Beyond T2 with three-electron density matrices: methanethiol (CH₃SH) with C–S at 3.1 Å, (6e, 6o)

The model geometry is Cs, with these bond lengths in Å: C–S 1.81; C–H1, C–H3 1.09; C–H2 1.09; S–H4 1.35. Angles: H2–C–S 106°, H1–C–S 112°, H4–S–C 97°. Dihedrals: H1–C–S–H4 62°, H2–C–S–H4 180°. From there C–S is set to 3.1 Å, the pieces moving rigidly. H is the Coulomb Hamiltonian of 6 electrons in the 6 natural orbitals of a ¹A′ CASSCF/cc-pVDZ solution, with 10 inner orbitals (8 a′, 2 a″) kept full. This finite model is defined by its integrals in double precision, and its lower bounds say nothing about the continuum.

Orbitals (Cs labels; main atomic weights):
1 (a′): σ(C–H1, C–H3); H1/H3 1s 43%, C 2p 28%
2 (a″): σ(C–H1, C–H3); C 2p 55%, H1/H3 1s 44%
3 (a′): σ(C–S); S 3p 55%, C 2p 40%
4 (a′): σ*(C–S); C 2p 47%, S 3p 45%
5 (a″): σ*(C–H1, C–H3); H1/H3 1s 54%, C 2p 40%
6 (a′): σ*(C–H1, C–H3); H1/H3 1s 53%, C 2s 23%

The determinant Φ with occupations |222000⟩ lies at −437.5590 hartree. E is H's lowest singlet eigenvalue, in millihartree (mEh) from there, and −E will be called the correlation energy. How much of the gap that the two-electron conditions leave do the four three-electron conditions close, and which of them matter?

Energy bounds are rounded outwards (lower ones down, upper ones up). The gaps and percentages that follow come from the printed numbers.

⟨H⟩ is linear in the one- and two-electron density matrices (the moments), so its minimum under conditions that every state obeys is a lower bound, here certified in interval arithmetic. The minimizing moments are called the optimum. With annihilators a, occupations n = a†a and their total N, ⟨B†B⟩ ≥ 0 for any linear combination B of monomials aa (D), a†a† (Q) or a†a (G). For aaa (T1) or a†aa (T2), the three-electron terms cancel in ⟨B†B + BB†⟩ ≥ 0. The moments are spin-invariant, and obey the sum rules ⟨X(N − 6)⟩ = ⟨XS_z⟩ = 0 for X = 1 or a†a.

Full CI (95 ¹A′ functions) gives a state Ψ with the leading weights |222000⟩ 0.764, |220200⟩ 0.215, |112011⟩ 0.0056, |202020⟩ 0.0035, |022002⟩ 0.0027, |110211⟩ 0.0017. Ψ proves E ≤ −127.6041 and is numerically exact, so a lower bound's gap to that is its own slack. With two-electron moments alone:
conditions | E ≥ | gap | gap over −E | seconds
DQG | −132.98 | 5.3759 | 4.2% | 0.06
DQG+T1 | −128.622 | 1.0179 | 0.80% | 0.1
DQG+T1+T2 | −127.7022 | 0.0981 | 0.077% | 0.5

T1 and T2 each ask only that a sum of two squares be positive. With three-electron moments as further unknowns, each square can be held positive alone: ⟨B†B⟩ ≥ 0 for B of type aaa (D3) and a†a†a† (Q3), which add up to T1, and a†aa (E3) and a†a†a (F3), which add up to T2. The sum rules, now also with X = a†a†aa, tie the 20 electron triples to the 15 pairs. The unknowns grow from 204 to 1,579, and the new conditions are matrices of these sizes, by spatial symmetry.
operators | a′ | a″
D3, Q3, spin 1/2 | 36 | 34
D3, Q3, spin 3/2 | 8 | 12
E3, F3, spin 1/2 | 112 | 104
E3, F3, spin 3/2 | 44 | 46

Each line below adds some of them to DQG+T1+T2. An eigenvalue is the least value of a condition's mean square over B with coefficients of norm 1, and the last column has those below −10⁻⁵ of the conditions left out, at the optimum found. That optimum is uncertified. Its three-electron moments do not enter ⟨H⟩ and need not be unique, so one violated inequality can sometimes be mended at no cost, even where the whole condition cannot.
added | E ≥ | gap over −E | share of the DQG+T1+T2 gap closed | seconds | eigenvalues
D3 and Q3 | −127.7017 | 0.076% | 0.5% | 25 | E3 −0.0013, F3 −0.0011
E3 | −127.6195 | 0.012% | 84% | 14 | Q3 −0.00017, F3 −0.00023
F3 | −127.6213 | 0.013% | 82% | 8.7 | D3 −0.00019, E3 −0.00027
E3 and F3 | −127.6061 | 0.0016% | 98% | 8.0 | –
all four | −127.6060 | 0.0015% | 98% | 15 | –

With D3 and Q3, the optimum violates E3, for example on orbitals 2 [σ(C–H1, C–H3)], 3 [σ(C–S)], 4 [σ*(C–S)] and 5, 6 [σ*(C–H1, C–H3)]. Take B₁ = a†₄↑a₃↑a₂↑, B₂ = a†₃↓a₄↓a₂↑, B₃ = a†₂↓a₅↓a₅↑ and B₄ = a†₂↓a₆↓a₆↑.
rounded mean of | Ψ | optimum
B₁†B₁ = n₂↑n₃↑(1−n₄↑) = n₂↑n₃↑ − n₂↑n₃↑n₄↑ | 0.77003 | 0.76999
B₂†B₂ = n₂↑(1−n₃↓)n₄↓ | 0.21716 | 0.21709
B₃†B₃ = (1−n₂↓)n₅↑n₅↓ | 0.00463 | 0.00466
B₄†B₄ = (1−n₂↓)n₆↑n₆↓ | 0.00161 | 0.00158
B₁†B₂ = n₂↑a†₃↑a†₃↓a₄↓a₄↑ | −0.40817 | −0.40808
B₁†B₃ = a†₂↑a†₃↑a₄↑a†₂↓a₅↓a₅↑ = a†₂↑a†₂↓a†₃↑a₅↓a₅↑a₄↑ | −0.00030 | −0.00151
B₁†B₄ = a†₂↑a†₃↑a₄↑a†₂↓a₆↓a₆↑ = a†₂↑a†₂↓a†₃↑a₆↓a₆↑a₄↑ | 0.00017 | 0.00077
B₂†B₃ = a†₂↑a†₄↓a₃↓a†₂↓a₅↓a₅↑ = a†₂↑a†₂↓a†₄↓a₅↓a₅↑a₃↓ | 0.00018 | −0.00005
B₂†B₄ = a†₂↑a†₄↓a₃↓a†₂↓a₆↓a₆↑ = a†₂↑a†₂↓a†₄↓a₆↓a₆↑a₃↓ | −0.00007 | 0.00033
B₃†B₄ = (1−n₂↓)a†₅↑a†₅↓a₆↓a₆↑ | 0.00261 | 0.00263
For B = B₁ + 2B₂ + 2B₃ − 3B₄, the last column gives ⟨B†B⟩ = 0.76999 + 4×0.21709 + 4×0.00466 + 9×0.00158 − 4×0.40808 − 4×0.00151 − 6×0.00077 − 8×0.00005 − 12×0.00033 − 12×0.00263 = −0.00769, against 0.00774 in Ψ. T2 lets this pass, because the optimum's ⟨BB†⟩ is about 13, which makes up for it. Imposing this 4×4 block alone gains next to nothing.

With F3, the optimum violates E3, for example on orbitals 1, 2 [σ(C–H1, C–H3)], 3 [σ(C–S)] and 5 [σ*(C–H1, C–H3)]. Take B₁ = a†₃↓a₁↓a₁↑, B₂ = a†₃↓a₂↓a₂↑ and B₃ = a†₃↓a₅↓a₅↑.
rounded mean of | Ψ | optimum
B₁†B₁ = n₁↑n₁↓(1−n₃↓) = n₁↑n₁↓ − n₁↑n₁↓n₃↓ | 0.21713 | 0.21712
B₂†B₂ = n₂↑n₂↓(1−n₃↓) | 0.21649 | 0.21648
B₃†B₃ = (1−n₃↓)n₅↑n₅↓ | 0.00121 | 0.00116
B₁†B₂ = (1−n₃↓)a†₁↑a†₁↓a₂↓a₂↑ | 0.00091 | 0.00091
B₁†B₃ = (1−n₃↓)a†₁↑a†₁↓a₅↓a₅↑ | −0.00538 | −0.00540
B₂†B₃ = (1−n₃↓)a†₂↑a†₂↓a₅↓a₅↑ | −0.01518 | −0.01519
For B = B₁ + 3B₂ + 39B₃, the last column gives ⟨B†B⟩ = 0.21712 + 9×0.21648 + 1521×0.00116 + 6×0.00091 − 78×0.00540 − 234×0.01519 = −0.04040, against 0.03965 in Ψ. T2 lets this pass, because the optimum's ⟨BB†⟩ is about 1155, which makes up for it. Imposing this 3×3 block alone gains next to nothing.

The optima can be compared with Ψ. In this selection, n with no arrow counts both spins, and S is an orbital's spin.
rounded mean of | Ψ | all four | DQG+T1+T2 | DQG
n₁ | 1.982 | 1.982 | 1.982 | 1.978
n₂ | 1.978 | 1.978 | 1.977 | 1.975
n₃ | 1.559 | 1.559 | 1.559 | 1.557
n₄ | 0.442 | 0.442 | 0.442 | 0.444
n₅ | 0.020 | 0.020 | 0.020 | 0.024
n₆ | 0.020 | 0.020 | 0.020 | 0.022
a†₄↑a†₄↓a₃↓a₃↑ | −0.412 | −0.412 | −0.412 | −0.414
a†₅↑a†₅↓a₂↓a₂↑ | −0.067 | −0.067 | −0.067 | −0.072
a†₆↑a†₆↓a₁↓a₁↑ | −0.059 | −0.059 | −0.060 | −0.073
S₁·S₂ | −0.005 | −0.005 | −0.005 | −0.006
S₅·S₆ | −0.005 | −0.005 | −0.005 | −0.005

So −127.6060 ≤ E ≤ −127.6041. The three-electron conditions divide the gap by about 0.0981/0.0019 = 52, for 30 times the run time.